Closed-form bounds for triphenylene in the Hubbard model

The molecule is C₁₈H₁₂, with the SMILES c1ccc2c(c1)c1ccccc1c1ccccc21. Its 18 carbons, numbered in that order, have one π orbital each, and the 21 bonds are 1–2–3–4–5–6, 7–8–…–18, 1–6, 4–18, 5–7, 7–12 and 13–18. The Hamiltonian is H = −t Σ hᵢⱼ + U Σ nᵢ↑nᵢ↓, where hᵢⱼ = Σσ (c†ᵢσ cⱼσ + h.c.) hops along a bond. Here t = 1 and U = 3, so energies are in units of t.

We bracket E₀, the lowest energy of this finite lattice model with 18 π electrons, from the bond graph and its spectrum. Working figures are rounded, while bounds come from interval arithmetic.

Bounds are rounded outwards (lower ones down, upper ones up), and working figures to the nearest. Gaps and percentages come from the printed bounds, and a percentage after “at least” is rounded down.

The graph is bipartite, with the nine atoms 1, 3, 5, 8, 10, 12, 14, 16 and 18 on one sublattice and nine on the other, so by Lieb's theorem the ground state has spin 0. Its adjacency matrix A has no zero eigenvalues, and the eigenvalues are ±x, where y = x² solves y⁹ − 21y⁸ + 180y⁷ − 825y⁶ + 2223y⁵ − 3645y⁴ + 3627y³ − 2106y² + 648y − 81 = 0. So x = 2.53209, 1.96962 (twice), 1.34730, 1.28558 (twice), 0.87939 and 0.68404 (twice). Dropping the repulsion gives E₀ ≥ −2Σx ≥ −25.275.

Langer and Mattis's bound splits H − 13.5 by spin, into two copies of Tσ + 0.75Σsᵢ(nᵢσ − ½), where Tσ is one spin's hopping and sᵢ = 2nᵢ,−σ − 1 = ±1 is conserved. With s the diagonal matrix of those signs, each is at least −½tr√(A² + 0.5625 − 0.75(As + sA)). Changing sign on one sublattice reverses only the last term, so by concavity it can be dropped:
E₀ ≥ 13.5 − tr√(A² + 0.5625) ≈ 13.5 − 2(2.6408 + 2×2.1076 + 1.5420 + 2×1.4884 + 1.1558 + 2×1.0151) = −15.6216, and the certified bound is E₀ ≥ −15.622.

Counting closed walks avoids the eigenvalues. From tr A² = 42, Jensen's inequality gives E₀ ≥ 13.5 − 18√(7/3 + 0.5625) ≥ −17.131. The graph has 21 bonds, 30 two-bond paths, 45 three-bond paths, six three-armed stars and four 6-cycles, so tr A⁴ = 2×21 + 4×30 = 162 and tr A⁶ = 2×21 + 12×30 + 6×45 + 12×6 + 12×4 = 792. The Gauss rule with these moments of y = x² has nodes at the roots of 32y² − 207y + 195, 1.14453 and 5.32422, with weights 12.88038 and 5.11962. It can only overestimate √(y + 0.5625), whose fourth derivative is negative, so E₀ ≥ −15.751, which recovers 91% of the 1.509 that Jensen lost.

For upper bounds, let the two spins fill the negative levels of −A with opposite staggered potentials ±Δ. At Δ = 0.8, with ω = √(x² + Δ²), each eigenvalue ±x contributes −x²/ω to the hopping energy and Δ/ω to the total staggered moment.

x | eigenvalues | ω | x²/ω | Δ/ω
2.53209 | 2 | 2.6555 | 2.4144 | 0.3013
1.96962 | 4 | 2.1259 | 1.8248 | 0.3763
1.34730 | 2 | 1.5669 | 1.1585 | 0.5106
1.28558 | 4 | 1.5142 | 1.0915 | 0.5283
0.87939 | 2 | 1.1888 | 0.6505 | 0.6729
0.68404 | 4 | 1.0526 | 0.4445 | 0.7600

The hopping energy is −21.8900, and the moment per atom is m = 0.53489. Each atom's double occupancy is (1 − mᵢ²)/4, and uneven moments only lower the total, so this spin-density wave's repulsion is at most 13.5(1 − m²) ≈ 9.6376, and E₀ ≤ −12.252. A self-consistent unrestricted determinant reaches −12.271, with |n↑ − n↓| = 0.58 (3, 6, 8, 11, 14, 17), 0.56 (1, 2, 9, 10, 15, 16) and 0.47 (4, 5, 7, 12, 13, 18) on the atoms in brackets.

The free determinant Φ can also be mixed with Σ(nᵢ↑ − ½)(nᵢ↓ − ½)Φ. Φ's bond orders pᵢⱼ = (sign A)ᵢⱼ are 0.637 (1–2), 0.690 (1–6), 0.603 (3–4), 0.562 (4–5) and 0.428 (4–18) up to symmetry. Before rounding, they have Σp⁴ = 3.127 over all pairs and Σp³ = 4.828 over bonds. By Wick's theorem the new state has norm² v = (18 + 2×3.127)/16 = 1.516, and lies (25.275 + 2×4.828)/(4v) = 5.760 above Φ. This two-state mixture has about −11.775 + 2.880 − √(2.880² + 9v), and gives E₀ ≤ −13.578.

A product of singlets puts the six-electron ground state on the hexagons {1, 2, 3, 4, 5, 6}, {7, 8, 9, 10, 11, 12} and {13, 14, 15, 16, 17, 18} (at most −4.4333 each). The other three bonds average to zero, so E₀ ≤ −13.299.

With the two-state mixture, −15.622 ≤ E₀ ≤ −13.578, a gap of 15% of that state's binding energy from separate atoms. A matrix-product state of bond dimension 200 reaches −14.259, so at least 33% of that gap is on the upper side. Redoing the closed-form constructions at other U, with Δ retuned (to 0, the free determinant, for U ≤ 2), gives:

U | E₀ ≥ | ≤ spin-density wave | ≤ two-state mixture | ≤ product of singlets | gap to the best of these
0.5 | −23.146 | −23.024 | −23.089 | −21.825 | 0.25%
1 | −21.252 | −20.774 | −21.026 | −19.803 | 1.1%
2 | −18.095 | −16.274 | −17.183 | −16.228 | 5.3%
4 | −13.661 | −9.672 | −10.099 | −11.006 | 24%
8 | −8.840 | −5.131 | 3.344 | −6.144 | 44%
16 | −4.974 | −2.609 | 29.697 | −3.180 | 56%